Random springs in a harmonic honeycomb bilayer: the zero-point energy

Atoms of mass 1 on the infinite honeycomb bilayer (one layer directly above the other) have one displacement x each. A site has 3 in-plane bonds and 1 interlayer bond. A bond costs ½K(x_i − x_j)², with K = 2 (in-plane) and 1 (interlayer). Independently, with probability 1/2, each interlayer bond has its stiffness multiplied by 3.
Bound the quantum ground-state energy per atom, e, with ħ = 1.

Bounds and ranges, including those in percent, are rounded outwards (lower ends down, upper ends up). Gaps and other percentages come from the printed bounds.

Let ξ = 1 or 3 be the factor on an interlayer bond's stiffness, so that ξ_k = ⟨ξᵏ⟩ = 2, 5, 14, 41. With D the force-constant matrix in mass-weighted coordinates, e = ½ tr √D per atom. This is 1.266731 to 1.266762 if every ξ = 1, and 1.434844 to 1.434888 if every ξ = 3. It is jointly concave in the ξ's and, as a trace norm, jointly convex in their square roots. By Jensen's inequality, the uniform crystal with ξ = 2 gives e ≤ 1.3562, and that with ξ = 1.866 ≤ ⟨√ξ⟩² gives e ≥ 1.3448. Raising one ξ lowers D^(−1/2), and with it the slope of e in any other, so e is also concave in the probability. Two pure domains thus give e ≥ 1/2 × 1.266731 + 1/2 × 1.434844 ≥ 1.3507.

At most μ₀ = 1 mode per atom can have ω > 0. The moments μ_k = tr Dᵏ per atom are sums over closed walks on the springs. Staying on one has the weight K(1/m_i + 1/m_j), and stepping to another at the same atom ±K/m. Using one interlayer bond j times brings a factor ξ_j:
μ₁ = 6 + ξ₁ = 8
μ₂ = 48 + 12ξ₁ + 2ξ₂ = 82
μ₃ = 432 + 144ξ₁ + 36ξ₂ + 4ξ₃ = 956
μ₄ = 4128 + 1728ξ₁ + 528ξ₂ + 48ξ₁² + 96ξ₃ + 8ξ₄ = 12088

Now 2e sums ω over the modes, and μ_k sums ω²ᵏ. By Hölder's inequality, e ≤ ½√(μ₀μ₁) ≤ 1.4143 and e ≥ ½√(μ₁³/μ₂) ≥ 1.2493. Polynomials that are nonnegative for ω ≥ 0 and have no odd power beyond ω, summed over the modes, do better:
(ω − 2)²(ω − 4)²(ω² + 12ω + 44) = ω⁶ − 48ω⁴ + 1200ω² − 3456ω + 2816 ≥ 0, so 6912e ≤ 2816μ₀ + 1200μ₁ − 48μ₂ + μ₃, or e ≤ 1.3652.
ω(ω − 3)²(ω − 4)²(61ω³ + 854ω² + 4309ω + 8232) = 61ω⁸ − 3194ω⁶ + 64621ω⁴ − 762480ω² + 1185408ω ≥ 0, so 2370816e ≥ 762480μ₁ − 64621μ₂ + 3194μ₃ − 61μ₄, or e ≥ 1.3147.

Such polynomials with n double roots need the moments up to μ_2n, and the best roots are Gauss nodes. The moments are exact, from an expansion in the fluctuations of ξ with the listed number of terms.
n | μ_2n/μ_(2n−1) | terms | e ≥ | e ≤ | gap/upper bound | seconds from n − 1 to n
2 | 12.6 | 28 | 1.325 | 1.362 | 2.7% | 0.002
3 | 13.9 | 91 | 1.3422 | 1.3550 | 0.94% | 0.002
4 | 14.7 | 262 | 1.3466 | 1.3531 | 0.48% | 0.003
5 | 15.2 | 715 | 1.3486 | 1.3523 | 0.27% | 0.003
6 | 15.5 | 1882 | 1.34976 | 1.35187 | 0.16% | 0.006
8 | 15.9 | 12316 | 1.35060 | 1.35158 | 0.073% | 0.04
10 | 16.2 | 77084 | 1.35094 | 1.35147 | 0.039% | 0.3
12 | 16.3 | 471722 | 1.35110 | 1.35142 | 0.024% | 2
14 | 16.4 | 2845658 | 1.351193 | 1.351393 | 0.015% | 21
In all, 1.351193 ≤ e ≤ 1.351393.

The random mixture lies 0.02% to 0.05% above two pure domains. At other probabilities, with n = 13:
probability | μ₁ | μ₂ | e ≥ | e ≤ | excess over domains
0.1 | 7.2 | 66 | 1.283593 | 1.283818 | 0.001% to 0.022%
0.25 | 7.5 | 72 | 1.309012 | 1.309248 | 0.01% to 0.04%
0.75 | 8.5 | 92 | 1.393040 | 1.393295 | 0.01% to 0.04%
0.9 | 8.8 | 98 | 1.418051 | 1.418308 | at most 0.020%